Density-matrix bounds for H₂BO⁻ as the B–O bond stretches, (10e, 9o)

The model geometry is planar C2v, with these bond lengths in Å: B–O 1.28; each B–H 1.28. Angle: H1–B–H2 111°. From there B–O is set to r = 1.1, 1.28, 1.5, 1.9, 2.2, 2.6 and 3.2 Å, the pieces moving rigidly. At each point H is the Coulomb Hamiltonian of 10 electrons in the 9 natural orbitals of a ¹A₁ CASSCF/cc-pVDZ solution, with 3 inner orbitals (3 a₁) kept full. This finite model is defined by its integrals in double precision, and its lower bounds say nothing about the continuum.

Orbitals at 1.28 Å (C2v labels; main atomic weights; outer means beyond the valence shells):
1 (a₁): σ(B–H); H 1s 51%, B 2s 36%
2 (b₂): σ(B–H); H 1s 54%, B 2p 41%
3 (a₁): σ(B–O); O 2p 66%, B 2p 21%
4 (b₂): O 2p
5 (b₁): π(B–O); O 2p 74%, B 2p 26%
6 (b₁): π*(B–O); B 2p 61%, O 2p 23%, non-valence 16%
7 (b₂): partly outer
8 (a₁): σ*(B–O); B 2s 45%, O 2p 11%, H 1s 10%, non-valence 14%
9 (a₁): σ*(B–O, B–H); B 2p 39%, H 1s 36%

E(r) is H's lowest singlet eigenvalue, in millihartree (mEh) from −100.724 hartree. The correlation energy will mean its depth below the restricted Hartree–Fock solution of H that is reached from Φ, the closed-shell determinant of these orbitals with most weight in that state. How do the lower bounds hold up along this path, and do MP2 or coupled cluster fall below them?

Energy bounds are rounded outwards (lower ones down, upper ones up), and MP2, CCSD and CCSD(T) energies towards E. The bounds' gaps, and the percentages that follow, come from the printed numbers.

⟨H⟩ is linear in the one- and two-electron density matrices (the moments), so its minimum under conditions that every state obeys is a lower bound, here certified in interval arithmetic. The minimizing moments are called the optimum. With annihilators a, occupations n = a†a and their total N, ⟨B†B⟩ ≥ 0 for any linear combination B of monomials aa (D), a†a† (Q) or a†a (G). For aaa (T1) or a†aa (T2), the three-electron terms cancel in ⟨B†B + BB†⟩ ≥ 0. The moments are spin-invariant, and obey the sum rules ⟨X(N − 10)⟩ = ⟨XS_z⟩ = 0 for X = 1 or a†a.

Full CI gives the trial state Ψ (¹A₁), which is numerically exact, so the gaps below are the lower bounds' own slack.
r | natural occupations | weight of Φ | correlation energy | E ≤
1.1 Å | 1.99 1.99 1.99 1.98 1.97 0.03 0.02 0.02 0.01 | 0.96 | 106 | −57.466
1.28 Å | 1.99 1.99 1.98 1.97 1.96 0.04 0.03 0.02 0.01 | 0.95 | 119 | −118.596
1.5 Å | 1.99 1.99 1.97 1.96 1.94 0.06 0.04 0.03 0.01 | 0.93 | 135 | −89.216
1.9 Å | 1.99 1.99 1.97 1.92 1.89 0.11 0.08 0.03 0.01 | 0.89 | 162 | 19.634
2.2 Å | 1.99 1.99 1.98 1.86 1.81 0.19 0.14 0.02 0.01 | 0.83 | 168 | 87.65
2.6 Å | 1.99 1.99 1.98 1.76 1.57 0.43 0.25 0.02 0.01 | 0.68 | 156 | 146.01
3.2 Å | 1.99 1.99 1.99 1.48 1.23 0.77 0.53 0.01 0.01 | 0.42 | 152 | 183.59

Lower bounds, with each gap as a share of the correlation energy:
r | DQ | DQG | DQG+T1 | DQG+T1+T2
1.1 Å | −534 (450%) | −67.41 (9.4%) | −61.60 (3.9%) | −57.790 (0.31%)
1.28 Å | −700 (489%) | −129.91 (9.5%) | −123.48 (4.1%) | −119.064 (0.39%)
1.5 Å | −924 (618%) | −102.79 (10%) | −95.39 (4.6%) | −89.955 (0.55%)
1.9 Å | −1334 (836%) | −0.05 (12%) | 9.60 (6.2%) | 17.843 (1.1%)
2.2 Å | −1575 (990%) | 62.8 (15%) | 73.47 (8.4%) | 83.96 (2.2%)
2.6 Å | −1869 (1292%) | 117.6 (18%) | 126.46 (13%) | 138.03 (5.1%)
3.2 Å | −2220 (1581%) | 152.6 (20%) | 159.6 (16%) | 167.89 (10%)
mean seconds | 0.2 | 0.4 | 0.8 | 5.8

Next is the DQG optimum, uncertified. An eigenvalue is the least value of a condition's mean square over B with coefficients of norm 1 (– if above −10⁻⁵). At 2.6 Å and 3.2 Å another singlet is so close that the optimum may resemble a mixture of states.
r | DQG gap | largest difference from Ψ's occupations | T1 eigenvalue | T2 eigenvalue | gap closed by T1
1.1 Å | 9.944 | 0.0088 | −0.0044 | −0.0075 | 58%
1.28 Å | 11.314 | 0.012 | −0.0055 | −0.0089 | 57%
1.5 Å | 13.574 | 0.016 | −0.0068 | −0.011 | 55%
1.9 Å | 19.684 | 0.026 | −0.0088 | −0.014 | 49%
2.2 Å | 24.85 | 0.033 | −0.013 | −0.023 | 43%
2.6 Å | 28.41 | 0.047 | −0.026 | −0.042 | 31%
3.2 Å | 30.99 | 0.083 | −0.030 | −0.050 | 23%

At 1.28 Å, Ψ has the leading weights |222220000⟩ 0.947, |222202000⟩ 0.011, |222111100⟩ 0.0094 (digits are occupations of that point's natural orbitals, in order). The DQG optimum violates T1, for example on orbitals 5 [π(B–O)], 6 [π*(B–O)] and 8 [σ*(B–O)]. For B = a₈↑a₆↑a₅↑ (braces are anticommutators), {B†, B} = n₅↑n₆↑n₈↑ + (1−n₅↑)(1−n₆↑)(1−n₈↑) = 1 − n₅↑ − n₆↑ − n₈↑ + n₅↑n₆↑ + n₅↑n₈↑ + n₆↑n₈↑ has the mean 0.0003 in Ψ, but −0.0014 in that optimum. Alone, this inequality gives E ≥ −129.84, closing 0.6% of the gap.

That optimum also violates T2, for example on orbitals 4 [O 2p], 6 [π*(B–O)] and 7 [partly outer]. For B = a†₆↓a₇↑a₄↑, {B†, B} = n₄↑(1−n₆↓)n₇↑ + (1−n₄↑)n₆↓(1−n₇↑) = n₆↓ − n₄↑n₆↓ + n₄↑n₇↑ − n₆↓n₇↑ has the mean 0.0015 in Ψ, but −0.0014 in that optimum. Alone, this inequality gives E ≥ −129.89, closing 0.2% of the gap.

At 3.2 Å, where the DQG gap is largest in mEh, Ψ has the leading weights |222220000⟩ 0.418, |222202000⟩ 0.227, |222111100⟩ 0.161. The DQG optimum violates T1, for example on orbitals 4 [σ(B–O)], 5 [π(B–O)], 6 [π*(B–O)] and 7 [σ*(B–O)]. Take B₁ = a₇↓a₇↑a₆↑, B₂ = a₇↑a₅↓a₄↑ and B₃ = a₇↑a₆↑a₄↓.
rounded mean of | Ψ | DQG
{B₁†, B₁} = n₆↑n₇↑n₇↓ + (1−n₆↑)(1−n₇↑)(1−n₇↓) = 1 − n₆↑ − n₇↑ − n₇↓ + n₆↑n₇↑ + n₆↑n₇↓ + n₇↑n₇↓ | 0.496 | 0.517
{B₂†, B₂} = n₄↑n₅↓n₇↑ + (1−n₄↑)(1−n₅↓)(1−n₇↑) | 0.107 | 0.054
{B₃†, B₃} = n₄↓n₆↑n₇↑ + (1−n₄↓)(1−n₆↑)(1−n₇↑) | 0.018 | 0.012
{B₁†, B₂} = −[n₇↑ + (1−n₇↑)]a†₆↑a†₇↓a₅↓a₄↑ = −a†₆↑a†₇↓a₅↓a₄↑ | 0.212 | 0.136
{B₁†, B₃} = [n₆↑n₇↑ − (1−n₆↑)(1−n₇↑)]a†₇↓a₄↓ = −(1 − n₆↑ − n₇↑)a†₇↓a₄↓ | −0.006 | −0.006
{B₂†, B₃} = [n₇↑ + (1−n₇↑)]a†₄↑a†₅↓a₆↑a₄↓ = a†₄↑a†₅↓a₆↑a₄↓ | 0.001 | 0.024
For B = B₁ − 3B₂ + 3B₃, the last column gives ⟨B†B + BB†⟩ = 0.517 + 9×0.054 + 9×0.012 − 6×0.136 − 6×0.006 − 18×0.024 = −0.173, against 0.295 in Ψ. Alone, this 3×3 block gains next to nothing.

That optimum also violates T2, for example on orbitals 4 [σ(B–O)], 5 [π(B–O)], 6 [π*(B–O)] and 7 [σ*(B–O)]. Take B₁ = a†₅↓a₄↓a₄↑ and B₂ = a†₆↑a₇↑a₄↑.
rounded mean of | Ψ | DQG
{B₁†, B₁} = n₄↑n₄↓(1−n₅↓) + (1−n₄↑)(1−n₄↓)n₅↓ = n₅↓ + n₄↑n₄↓ − n₄↑n₅↓ − n₄↓n₅↓ | 0.337 | 0.363
{B₂†, B₂} = n₄↑(1−n₆↑)n₇↑ + (1−n₄↑)n₆↑(1−n₇↑) | 0.107 | 0.052
{B₁†, B₂} = [n₄↑ + (1−n₄↑)]a†₄↓a†₆↑a₇↑a₅↓ = a†₄↓a†₆↑a₇↑a₅↓ | −0.186 | −0.148
In the last column the cross term's size exceeds the Cauchy–Schwarz limit √(0.363×0.052) = 0.137. For B = B₁ + 3B₂, ⟨B†B + BB†⟩ = 0.363 + 9×0.052 − 6×0.148 = −0.057, against 0.184 in Ψ. Alone, this 2×2 block gains next to nothing.

MP2, CCSD (iterated from the CISD amplitudes) and CCSD(T) are floating-point values for the same H, on the restricted Hartree–Fock solution that Φ relaxes to. A value below a lower bound is marked with the first rung that shows it. A – means that the method was not run, the reference being too poor, or did not converge. Unmarked values lie above E.
r | HOMO–LUMO gap (hartree) | MP2 | CCSD | CCSD(T)
1.1 Å | 0.87 | −49.8 | −56.62 | −57.05
1.28 Å | 0.86 | −113.0 | −117.33 | −117.92
1.5 Å | 0.75 | −87.32 | −87.1 | −88.07
1.9 Å | 0.54 | 22.5 | 25.4 | 21.42
2.2 Å | 0.43 | 148.2 | 96.2 | 83.4 < DQG+T1+T2
2.6 Å | 0.35 | 246.0 | 151.5 | 106.8 < DQG
3.2 Å | 0.33 | 296.6 | – | –
CCSD(T) is below this H's exact energy at 2.2 Å and 2.6 Å, at 2.6 Å by at least 138.03 − 106.8 = 31.23 mEh (20% of the correlation energy).

One point's lower bound and another's upper bound enclose E(3.2 Å) − E(1.28 Å), which the trial energies put at 302.186.
conditions | at least | at most | width over that
DQG | 152.6 − (−118.596) = 271.196 | 183.59 − (−129.91) = 313.5 | 14%
DQG+T1 | 159.6 − (−118.596) = 278.196 | 183.59 − (−123.48) = 307.07 | 9.6%
DQG+T1+T2 | 167.89 − (−118.596) = 286.486 | 183.59 − (−119.064) = 302.654 | 5.4%
DQG proves that 1.28 Å is the lowest of these points in this orbital space, whereas DQ cannot rule out 1.1 Å, 1.5 Å, 1.9 Å, 2.2 Å, 2.6 Å or 3.2 Å.